Hydrogen in a lens-shaped cavity

Hard paraboloids keep an electron to r + z < 4 and r − z < 8, with H = −½∇² − 1/r, in atomic units. Enclose E, the lowest level with L_z = 0, in the 3D continuum.

Bounds are rounded outwards (lower ones down, upper ones up), as are the least and greatest ratios before they are added. Gaps come from the printed numbers.

The cavity runs from z = −4 to 2, so the free atom gives E ≥ −0.5. The ball of radius 2 about the nucleus fits inside, so a local-energy bound in it gives E ≤ −0.1249. The ball of radius 6 contains the cavity, so a local-energy bound in it gives E ≥ −0.4993.

With ξ = r + z, η = r − z and ψ = f(ξ)g(η), r(H − ε)ψ/ψ = α(ξ) + β(η) − 1, where
  αf = −ξf″ − f′ − ½εξf,
  βg = −ηg″ − g′ − ½εηg.
For positive f and g that vanish at the wall, min α + min β ≥ 1 proves E ≥ ε, and max α + max β ≤ 1 proves E ≤ ε, since (H − ε)ψ/ψ then has one sign (Barta). Put ξ = 4t in f and η = 8t in g, with derivatives in t from now on. When a quotient's numerator and denominator are expanded in t^j(1 − t)^(n − j), it is a weighted mean of the ratios of their coefficients.

At ε = −0.6:
  αf = −0.25t f″ − 0.25f′ + 1.2t f, and a finite α needs f″(1) = −f′(1),
  f = (1 − t)(5 − 6t + 4t² − t³) = 5 − 11t + 10t² − 5t³ + t⁴,
  α = (2.75 − 1.25t − 3.2t² + 4.8t³ − 1.2t⁴)/(5 − 6t + 4t² − t³),
  with ratios 2.75/5 ≈ 0.550, 9.75/14 ≈ 0.696, 9.55/16 ≈ 0.597, 5.65/9 ≈ 0.628, 1.9/2 ≈ 0.950.
  βg = −0.125t g″ − 0.125g′ + 2.4t g, and a finite β needs g″(1) = −g′(1),
  g = (1 − t)(18 − 51t + 69t² − 52t³ + 22t⁴ − 4t⁵) = 18 − 69t + 120t² − 121t³ + 74t⁴ − 26t⁵ + 4t⁶,
  β = (8.625 − 8.175t − 37.65t² + 102.35t³ − 106.8t⁴ + 52.8t⁵ − 9.6t⁶)/(18 − 51t + 69t² − 52t³ + 22t⁴ − 4t⁵),
  with ratios 8.625/18 ≈ 0.479, 43.575/57 ≈ 0.764, 50.85/84 ≈ 0.605, 42.5/74 ≈ 0.574, 21.975/40 ≈ 0.549, 6.525/13 ≈ 0.502, 1.55/2 ≈ 0.775.
Since 0.55 + 0.47 > 1, E ≥ −0.6.

At ε = −0.3:
  αf = −0.25t f″ − 0.25f′ + 0.6t f,
  f = (1 − t)(9 − 9t + 5t² − t³) = 9 − 18t + 14t² − 6t³ + t⁴,
  α = (4.5 − 4.1t − 1.4t² + 3t³ − 0.6t⁴)/(9 − 9t + 5t² − t³),
  with ratios 4.5/9 ≈ 0.5000, 13.9/27 ≈ 0.5148, 13.3/32 ≈ 0.4156, 5.9/18 ≈ 0.3278, 1.4/4 ≈ 0.3500.
  βg = −0.125t g″ − 0.125g′ + 1.2t g,
  g = (1 − t)(9 − 18t + 18t² − 9t³ + 2t⁴) = 9 − 27t + 36t² − 27t³ + 11t⁴ − 2t⁵,
  β = (3.375 − 3.825t − 5.85t² + 15.35t³ − 10.8t⁴ + 2.4t⁵)/(9 − 18t + 18t² − 9t³ + 2t⁴),
  with ratios 3.375/9 ≈ 0.3750, 13.05/27 ≈ 0.4833, 12.6/36 ≈ 0.3500, 8.6/27 ≈ 0.3185, 3.925/11 ≈ 0.3568, 0.65/2 ≈ 0.3250.
Since 0.515 + 0.484 < 1, E ≤ −0.3.

Polynomials fitted to flatten α and β do better, and are checked exactly. Numerical solutions guide the fits and each ε. The ranges are taken at ε ≈ E, and gaps are relative to the free level's binding 1/2. Degrees 2 and 3 gave no enclosure.
degree | range of α | range of β | lower | upper | relative gap | seconds
4 | 0.040 | 0.23 | −0.79 | −0.27 | 1.0 | 0.2
6 | 4.7e-4 | 0.014 | −0.440 | −0.421 | 0.038 | 0.2
8 | 2.4e-6 | 3.0e-4 | −0.42754 | −0.42718 | 7.2e-4 | 0.1
11 | 3.4e-10 | 3.4e-7 | −0.42733864 | −0.42733825 | 7.8e-7 | 0.2
α and β approach the separation constants 0.5342 and 0.4658 (uncertified).

Varying the limit on r + z:
limit on r + z | lower | upper
2.8 | −0.29899 | −0.29898
3.6 | −0.39866 | −0.39865
4 | −0.42734 | −0.42733
5.6 | −0.47940 | −0.47939